Temple and Schur bounds for Cu₅ as a fan of 3 triangles

All 5 sites are Cu²⁺ (s = 1/2). H = Σ J Sᵢ·Sⱼ over 7 bonds (model values, cm⁻¹):
J = 100 on 1–2, 2–3, 3–4
J = 20 on 2–5, 4–5
J = 18 on 1–5, 3–5
Bound E(S), the lowest energy of total spin S, and find the ground state's spin.

Bounds are rounded outwards (lower ones down, upper ones up), and the squared elements w and the terms of Schur's sum are rounded up. Errors and differences come from the printed numbers.

With S(…) summing spins, H is H₀ = 100 S₃·S₄ + 100 S(1,3,4)·S₂ + 18 S(1,2,3,4)·S₅ plus V = −100 S₂·S₄ + 2 S₂·S₅ + 2 S₄·S₅. If S(3,4), S(1,3,4) and S(1,2,3,4) have spins a, b and c, H₀ has Kambe's levels ε = 50 a(a+1) − 50 b(b+1) + 41 c(c+1) + 9 S(S+1) − 119.25. Piece by piece,
  2 S₅·S(2,4) ≥ −2×(1/2)×(1 + 1) = −2
  −100 S₂·S₄ ≥ −100×(1/2)×(1/2) = −25
So V ≥ −2 − 25 = −27.

By Weyl, a sector's nth level is at least its nth ε − 27; ρ is this bound for n = 2. Its first Kambe state has ⟨H⟩ = η ≥ E, where each bond of V adds J × projection factors × the dot product of the groups it joins. V's squared elements w to other states follow from 6j symbols, and only nonzero ones are listed. Temple gives E ≥ η − Σw/(ρ − η) if η < ρ. The Schur complement gives E ≥ L if L < ρ and Σ w/(ε − 27 − L) ≤ η − L.

S = 1/2, 5 multiplets: (a, b, c) = (0, 1/2, 0) at ε = −150, (1, 3/2, 1) at −118, (0, 1/2, 1) at −68, (1, 1/2, 0) at −50, …
  η = −150 + 0 + 0 + 0 = −150, and ρ = −145.
  To (1, 3/2, 1) at −118: w = 2²×1/8 = 0.5
  To (0, 1/2, 1) at −68: w = 2²×3/16 = 0.75
  To (1, 1/2, 0) at −50: w = 100²×3/16 = 1875
  To (1, 1/2, 1) at 32: w = 2²×1/16 = 0.25
  Temple: E ≥ −150 − 1876.5/5 ≥ −525.3, worse than Weyl's −177.
  Schur: L = −170.2 works, as 0.5/25.2 + 0.75/75.2 + 1875/93.2 + 0.25/175.2 ≤ 0.02 + 0.01 + 20.12 + 0.01 = 20.16 ≤ 20.2.

S = 3/2, 4 multiplets: (a, b, c) = (1, 3/2, 1) at ε = −91, (0, 1/2, 1) at −41, (1, 1/2, 1) at 59, (1, 3/2, 2) at 73.
  η = −91 − 100×(1/3)×(−5/4) + 2×(−1/4)×(1/2) + 2×(5/12)×(1/2) = −295/6, between −49.17 and −49.16, and ρ = −68.
  To (0, 1/2, 1) at −41: w = (−4×100 + 2)²×1/96 < 1651
  To (1, 1/2, 1) at 59: w = (−4×100 + 2)²×1/288 < 550.1
  To (1, 3/2, 2) at 73: w = (3×2 − 2)²×5/192 < 0.4167
  Temple fails, as η ≥ ρ.
  Schur: L = −102 works, as 1651/34 + 550.1/134 + 0.4167/148 ≤ 48.56 + 4.11 + 0.01 = 52.68 ≤ 52.83.

Diagonalization certifies −161.6380 ≤ E(1/2) ≤ −161.6379. Errors from that upper end, relative to η − E ≈ −150 + 161.6379 = 11.6379, with Schur and Ritz keeping the lowest Kambe states exactly:
  Weyl: ≥ −177 (132%)
  Temple: ≥ −525.3 (3125%)
  1 state: ≥ −170.2 (74%), ≤ −150 (100%)
  2 states: ≥ −170.2 (74%), ≤ −150.0 (100%)
  3 states: ≥ −170.2 (74%), ≤ −150.0 (100%)
  4 states: ≥ −161.6381 (<0.01%), ≤ −161.6349 (0.026%)
Second-order perturbation theory, −150 − 0.5/32 − 0.75/82 − 1875/100 − 0.25/182 ≈ −168.8, is too low by 62% of η − E.

For other spins Weyl gives E(5/2) ≥ 91 from (1, 3/2, 2). So S = 1/2 is lowest, by between −102 + 161.6379 = 59.6379 and −49.16 + 161.638 = 112.478 cm⁻¹.